The ground-state spin of Fe₈ as a sulfide-bridged doubly bridged double cubane

All 8 sites are Fe³⁺ (s = 5/2). H = Σ J Sᵢ·Sⱼ over 14 bonds (model values, cm⁻¹):
J = 400 on 3–6, 4–5
J = 250 on 3–4, 5–6, 5–7, 5–8, 6–7, 6–8, 7–8
J = 200 on 1–2, 1–3, 1–4, 2–3, 2–4
Without diagonalizing, which total spin from 0 to 20 has the least energy E(S)? M is the total Sᶻ.

Bounds are rounded outwards (lower ones down, upper ones up). Differences and the percentage come from the printed bounds.

Lieb–Mattis fails on the loop 1–2–3–1, with its 3 antiferromagnetic bonds. A best collinear state turns 2, 3, 5, 7 down and frustrates 1–4, 2–3, 5–7, 6–8, for an energy −22187.5 + 2×5625 = −10937.5 and |M| = 0.

S(A) sums the spins on the sites A, and a ⊗ b → c gives the sizes of two spins and of their sum. In a coupled state Sᵢ acts as gᵢS(A) (projection theorem), with g = 1 at first. Joining A to B adds the energy K times the product S(A)·S(B), where K = Σ J gᵢgⱼ over the bonds between them:
  Align S(3,5) to 5: g = 1/2.
  Align S(4,6) to 5: g = 1/2.
  S₇ with S₈, 5/2 ⊗ 5/2 → 0: product (0 − 8.75 − 8.75)/2 = −8.75, K = 250, energy −2187.5.
  S₁ with S₂, 5/2 ⊗ 5/2 → 0: product (0 − 8.75 − 8.75)/2 = −8.75, K = 200, energy −1750.
  S(3,5) with S(4,6), 5 ⊗ 5 → 0: product (0 − 30 − 30)/2 = −30, K = 2×250×(1/2)×(1/2) + 2×400×(1/2)×(1/2) = 325, energy −9750.
So min E ≤ −2187.5 − 1750 − 9750 = −13687.5, with S = 0. A matrix-product state certifies E(0) ≤ −13741. Any sector with a lower bound above that is out.

Split H − 600M into solvable pieces, whose minima add up to a lower bound. M′ is a piece's own M:
  375 S₃·S₆ is least at 5/2 ⊗ 5/2 → 0: 375×(−8.75) = −3281.25; likewise S₄·S₅
  25 S₃·S(4,6) is least at 5/2 ⊗ 5 → 5/2: 25×(−15) = −375; likewise S₄·S(3,5)
  100 S(1,2,3,4)² − 600M′ is least at spin 2: 100×6 − 600×2 = −600
  125 S(5,6,7,8)² − 600M′ is least at spin 2: 125×6 − 600×2 = −450
Bonds in several pieces get their full J: 200 + 2×25 = 250 on 3–4; 375 + 25 = 400 on 3–6 (and bonds equivalent by symmetry). The pieces' fields total 600 on every site. Subtract the squares' s(s+1) terms, 7875. The sum is −2×3281.25 − 2×375 − 600 − 450 − 7875 = −16237.5, so at M = S, E(S) ≥ −16237.5 + 600S. That reaches −13741 at S ≈ 4.16, and excludes S ≥ 5.

A moment bound minimizes ⟨H⟩ requiring only ⟨O†O⟩ ≥ 0 for spin polynomials O of a given degree (at degree 3, scalars and vectors on connected sites), and that S² acts as S(S+1) in the moments used. Optimality adds two facts about a sector's lowest state: ⟨[H, Sᵢ·Sⱼ×Sₖ]⟩ = 0, and ⟨[O, [H, O]]⟩ ≥ 0 for O = Σ c Sᵢ·Sⱼ. Certified bounds on E(S) (costs are for S = 0), with a dash where one wasn't run:
S | multiplets | degree 1 (11 moments, <0.1 s) ≥ | degree 2 (117, <0.1 s) ≥ | + optimality (117, 0.1 s) ≥ | + degree 3 (514, 1 s) ≥ | trial ≤
0 | 2666 | −15313 | −13746 | −13746 | −13742 | −13741
1 | 7700 | −15202 | −13627 | −13626 | −13609 | −13591
2 | 11,900 | −14980 | −13395 | – | – | –
3 | 14,875 | −14646 | −13050 | – | – | –
4 | 16,429 | −14202 | −12591 | – | – | –
The spins not listed are already excluded.

Degree 1 removes none; degree 2 removes S = 1 to 4. E(0) is enclosed to 1 cm⁻¹ (0.0073% of 13741). So the ground state has S = 0, as the collinear state suggests. The lowest level of another spin lies between −13609 + 13741 = 132 and −13591 + 13742 = 151 cm⁻¹ higher.

Uncertified, symmetrized ⟨Sᵢ·Sⱼ⟩ at S = 0 in the last relaxation (trial state in brackets), for one bond of each symmetry class: −8.75 (−8.75) on 1–2, 0.00 (0.00) on 1–3, −7.09 (−7.09) on 3–4, −7.82 (−7.82) on 3–6, −7.09 (−7.09) on 5–6, 0.00 (0.00) on 5–7, −8.75 (−8.75) on 7–8.